Second-order bounds on the occupation of 2b₁ in aminoborane

Aminoborane, H₂BNH₂, has the twofold axis z pointing from B to N, and its two ends twisted by τ from the planar (yz) form. It has B–H = 1.21 Å, B–N = 1.39 Å, N–H′ = 1.01 Å, ∠HBN = 119°, ∠H′NB = 123° and τ = 0°. Ĥ is the Coulomb Hamiltonian of 10 electrons (6 more are frozen) in 9 orbitals: 4a₁² 1b₂² 5a₁² 2b₂² 1b₁² of Hartree–Fock (RHF) in cc-pVDZ, and the lowest 4 of the 6 virtual combinations closest to the STO-3G space. Its rounded integrals define a finite-basis problem, not the continuum one. Energies are in Eh, with totals counted from E(RHF) = −81.499 Eh. The Fock levels are 4a₁ −0.712 (43% on N), 1b₂ −0.680 (54% on N), 5a₁ −0.547 (39% on B), 2b₂ −0.456 (54% on H), 1b₁ −0.435 (84% on N), 2b₁ 0.295 (84% on B), 6a₁ 0.549 (54% on H′), 3b₂ 0.575 (43% on H′) and 7a₁ 0.644 (53% on B). Percentages are uncertified weights of orbitals on sets of like atoms and, below, of vectors in excitations i → a of the RHF determinant (only the largest are listed).

ψ is the lowest of 1408 ¹A₁ states (in C₂v), and A is the occupation of 2b₁, the number of electrons in that orbital. Operators are projected on these states. Enclose ⟨A⟩ in ψ with a width quadratic in the error of the trial states φ: configuration interaction with at most a given number of unpaired electrons, the seniority. A sharp floor under the second level may be used. Bounds are rounded outwards. Widths are taken from the printed bounds; other table entries, intermediate steps and diagnostics use unrounded values.

As exceptions, shares of the width and ratios quoted in the text come from the printed numbers. The bound s on the sine of φ's angle to ψ is rounded up.

The one-electron matrix of A has the rounded eigenvalues 0 (×8), 1. Filling the unrounded ones from either end with 5 pairs gives A₋ = 0 ≤ A ≤ A₊ = 2. The second ¹A₁ level (89% 1b₁ → 2b₁), rounded down, is β = 0.389. A verified Cholesky factorization of Ĥ − β plus a rank-one term proves that only ψ lies below it (this step needs the whole matrix, and is not timed below). Let E and a be the means in φ, r = (Ĥ − E)φ, σ = ‖r‖ and f = (A − a)φ. By Temple and Eckart, the sine of φ's angle to ψ is at most s = σ/√(σ² + (β − E)²).

For x ⊥ φ, subtracting [Ĥ, |x⟩⟨φ| − |φ⟩⟨x|] from A leaves ⟨A⟩ unchanged since ψ is an eigenstate (the hypervirial theorem). In φ, the mean becomes a′ = a − 2⟨r, x⟩ and the spread ρ = ‖f − Kx‖, where K is Ĥ − E projected off φ. Splitting ψ along and across φ then puts ⟨A⟩ between a′ ∓ 2sρ + s²(A∓ − a′ ∓ 2σ‖x‖), and solving Kx ≈ f removes the term linear in s.

Seniority 4 has E = −0.0377 and σ = 0.01462, so s = 0.01462/√(0.01462² + 0.4267²) ≈ 0.0343. It has a = 0.01688, ‖f‖ = 0.1751 and ⟨r, f⟩ = 0. On f, K has mean 1.0968 and root mean square 1.1497, so the best multiple is x = (1.0968/1.1497²) f = 0.830 f, with ρ = 0.1751×√(1 − (1.0968/1.1497)²) ≈ 0.0525. With x minimizing ρ among m vectors f, Kf, …:
m | ms | ρ | ‖x‖ | a′ | 2sρ | lower | upper
0 | – | 0.175 | 0 | 0.01688 | 0.0120 | 0.004 | 0.032
1 | 16 | 0.0525 | 0.145 | 0.01688 | 0.00360 | 0.0132 | 0.0229
2 | 35 | 0.0331 | 0.172 | 0.01699 | 0.00227 | 0.0147 | 0.0216
4 | 52 | 0.00986 | 0.208 | 0.01701 | 0.000675 | 0.0163 | 0.0201
8 | 76 | 0.000742 | 0.214 | 0.01703 | 5.08×10⁻⁵ | 0.0169 | 0.0195
16 | 120 | 3.48×10⁻⁶ | 0.214 | 0.01703 | 2.39×10⁻⁷ | 0.0170 | 0.0194

At m = 8 the bounds are 0.01703 − 5.08×10⁻⁵ − 0.00117×(0.017 + 0.0063) and 0.01703 + 5.08×10⁻⁵ + 0.00117×(1.983 + 0.0063). The two terms in ρ are then 3.9% of the width, against 86% at m = 0. The last x is 51% 1b₁² → 2b₁² and 35% 1b₁ → 2b₁, and its largest contributions to a′ − a are 6.5×10⁻⁵ (5a₁ 2b₂ 1b₁ → 2b₁ 3b₂ 7a₁), 3.8×10⁻⁵ (4a₁ 2b₂ 1b₁ → 2b₁ 3b₂ 7a₁) and 9.7×10⁻⁶ (5a₁ 2b₂ 1b₁ → 2b₁ 6a₁ 3b₂).

Diagonalization gives 0.01707, from which these errors are counted. Each row uses the first m within 15% of its best width (before clipping to A's range), and the last column divides its width by 0.0171, the distance from RHF's 0 to the uncertified true 0.0171 (A₋ or A₊ marks a bound no better than that):
φ | dimension | σ | s | error of a | of the last a′ | width at m = 0 | m used | lower | upper | relative width
RHF | 1 | 0.244 | 0.531 | −0.017 | −0.017 | 0.57 | 0 | A₋ | 0.57 | 33
seniority 0 | 126 | 0.164 | 0.372 | −0.0058 | −0.0040 | 0.40 | 2 | A₋ | 0.31 | 18
seniority 2 | 476 | 0.141 | 0.321 | −0.0026 | −0.0019 | 0.33 | 4 | A₋ | 0.24 | 14
seniority 4 | 1036 | 0.0146 | 0.0343 | −0.00019 | −3.5×10⁻⁵ | 0.028 | 8 | 0.0169 | 0.0195 | 0.15
seniority 6 | 1366 | 0.00354 | 0.00829 | −7.9×10⁻⁶ | −1.4×10⁻⁶ | 0.0061 | 8 | 0.01705 | 0.01721 | 0.0094

For RHF the commutator gains less than 15%. From seniority 0 to seniority 6, s falls 45-fold, the plain width 66-fold and the corrected one 1900-fold. The largest changes of occupation from RHF are 1b₂ −0.010, 1b₁ −0.015, 2b₁ +0.017, 3b₂ +0.012 and 7a₁ +0.014 (uncertified).

Changing B–N from 1.39 Å, with new orbitals, seniority 6 gives:
B–N | RHF | range | s | m | ρ | a′ | lower | upper
1.20 Å | 0 | [0, 2] | 0.012 | 8 | 0.00032 | 0.01817 | 0.01815 | 0.01845
1.60 Å | 0 | [0, 2] | 0.024 | 8 | 0.0012 | 0.0220 | 0.0219 | 0.0232
1.90 Å | 0 | [0, 2] | 0.075 | 8 | 0.0051 | 0.033 | 0.032 | 0.045
2.20 Å | 0 | [0, 2] | 0.15 | 16 | 0.00091 | 0.040 | 0.037 | 0.085

So ⟨A⟩ is lower at 1.39 Å than at any other value shown.